A lower bound from overlapping impurity models for a nine-site piece of the triangular lattice in the Hubbard model

The sites, with one orbital each, lie on a triangular grid:

 1   2   3   4
       5   6   7
         8   9

The 15 nearest-neighbour bonds are 1–2–3–4, 5–6–7, 8–9, 2–5, 3–5, 3–6, 4–6, 4–7, 5–8, 6–8, 6–9 and 7–9. The Hamiltonian is H = −Σ tᵢⱼhᵢⱼ + U Σ nᵢ↑nᵢ↓, where hᵢⱼ = Σσ (c†ᵢσ cⱼσ + h.c.) hops along a bond. The hopping tᵢⱼ is 0.5 on 1–2, and 1 on the other bonds, with U = 6.

We bound E₀, the lowest energy of this finite lattice model with seven electrons, by writing H as small impurity models plus free electrons.

Bounds are rounded outwards (lower ones down, upper ones up). Gaps and their percentages come from the printed numbers.

The one-electron levels are −3.787, −1.650, −1, −0.206, 0.482, 1, 1.290, 1.871 and 2, so seven free electrons leave an open shell, with one in the orbital at −0.206. The best determinant found gives −7.085 and a Lanczos vector of spin 1/2 over 10,584 determinants gives E₀ ≤ −8.697. The difference, 1.612, serves as the correlation energy.

Let P be the spin-summed density matrix of free electrons at a temperature τ. For τ = 0.7, the best of seven tried for single sites, the chemical potential is −0.38 and the occupations, each rounded from its full value, are 1.98, 1.72, 1.42, 0.88, 0.45, 0.24, 0.17, 0.08 and 0.06. In P, site i is tied to just one other orbital, its bath fᵢ ∝ Σ Pᵢⱼcⱼ over j ≠ i. Since 6n↑n↓ = 3(n − 1)² + 3(n − 1), we take from H, for each site, the two-orbital piece 3(nᵢ − 1)² − vΣσ(c†ᵢσfᵢσ + h.c.) + a(nᵢ − 1) + b(Σσ f†ᵢσfᵢσ − 1), with fᵢ normalized. What remains has no interaction, and the lowest energies of all the parts add up to a lower bound, although the fᵢ overlap. A piece's lowest energy is taken over all electron numbers. Below, fᵢ is row i of 100P, rounded and without its smallest entries, for the first of the equivalent sites; v, a and b are tuned; and the slack is the piece's mean in the symmetry-averaged trial state less its bound.

sites | fᵢ ∝ | v | a | b | energy ≥ | slack
1 | 26c₂ − 4c₆ − 2c₄ − 2c₈ | 0.16 | 2.51 | 0.05 | −0.0939 | 0.057
2 | 43c₃ + 43c₅ + 26c₁ − 11c₇ − 11c₉ − 4c₄ − 4c₈ | 0.68 | 2.31 | 0.12 | −0.7490 | 0.132
3, 5 | 43c₂ + 40c₅ + 39c₄ + 30c₆ − 15c₉ − 6c₈ | 0.72 | 2.34 | 0.33 | −0.7689 | 0.148
4, 8 | 42c₇ + 39c₃ + 36c₆ − 16c₈ − 6c₅ − 4c₂ − 3c₉ − 2c₁ | 0.62 | 2.41 | 0.32 | −0.6341 | 0.165
6 | 37c₇ + 37c₉ + 36c₄ + 36c₈ + 30c₃ + 30c₅ − 4c₁ | 1.36 | 2.21 | −0.38 | −2.0132 | 0.217
7, 9 | 42c₄ + 41c₉ + 37c₆ − 15c₅ − 11c₂ − 3c₈ | 0.64 | 2.33 | 0.29 | −0.6521 | 0.147

The 9 pieces add up to at least −6.9663. H's one-body matrix less theirs has eigenvalues e = −3.747, −2.606, −2.517, −2.515, −2.510, −2.509, −2.483, −2.028 and −1.945, and the remainder is Σ e(n − 1) over those orbitals, plus (U/2)(7 − 9) = −6. With 7 electrons Σ e(n − 1) is at least 2.604, so E₀ ≥ −6 + 2.604 − 6.9663 = −10.3623. The 9 pieces' slacks add up to 1.326, which is 80% of the 1.6653 between this and the upper bound.

With P unrounded, τ sets how far the baths reach. A piece can also be a bond with its baths (orthogonalized to it and each other), any one-body terms and tuned shares of U. Each bound is found and verified in about 0.1 s for sites and 0.9 s for bonds, and gaps are shares of the correlation energy.

τ | neighbours' share of Σ Pᵢⱼ², i ≠ j | E₀ ≥ from 9 sites | gap | E₀ ≥ from 15 bonds | gap
0.1 | 85% | −10.588 | 117% | −9.738 | 65%
0.2 | 85% | −10.540 | 114% | −9.722 | 64%
0.3 | 87% | −10.459 | 109% | −9.688 | 61%
0.5 | 92% | −10.365 | 103% | −9.623 | 57%
0.7 | 95% | −10.362 | 103% | −9.571 | 54%
1 | 98% | −10.493 | 111% | −9.507 | 50%
2 | 99.8% | −10.863 | 134% | −9.548 | 53%

Without baths, the bounds and gaps are −13.080 (272%) for sites, −12.085 (210%) for bonds, −10.831 (132%) for triples and −10.131 (89%) for connected sets of four. At best, −9.507 ≤ E₀ ≤ −8.697. At other U, the best of those temperatures give:

U | best determinant | E₀ ≤ | τ | E₀ ≥ from sites | gap | τ | E₀ ≥ from bonds | gap
0.5 | −12.4571 | −12.4796 | 0.1 | −12.6265 | 653% | 0.1 | −12.5200 | 180%
1 | −11.847 | −11.936 | 0.1 | −12.201 | 298% | 0.1 | −12.039 | 116%
2 | −10.655 | −10.998 | 0.2 | −11.509 | 149% | 0.5 | −11.255 | 75%
4 | −8.479 | −9.612 | 0.5 | −10.757 | 101% | 1 | −10.169 | 49%
8 | −6.205 | −8.076 | 0.7 | −10.101 | 108% | 1 | −9.075 | 53%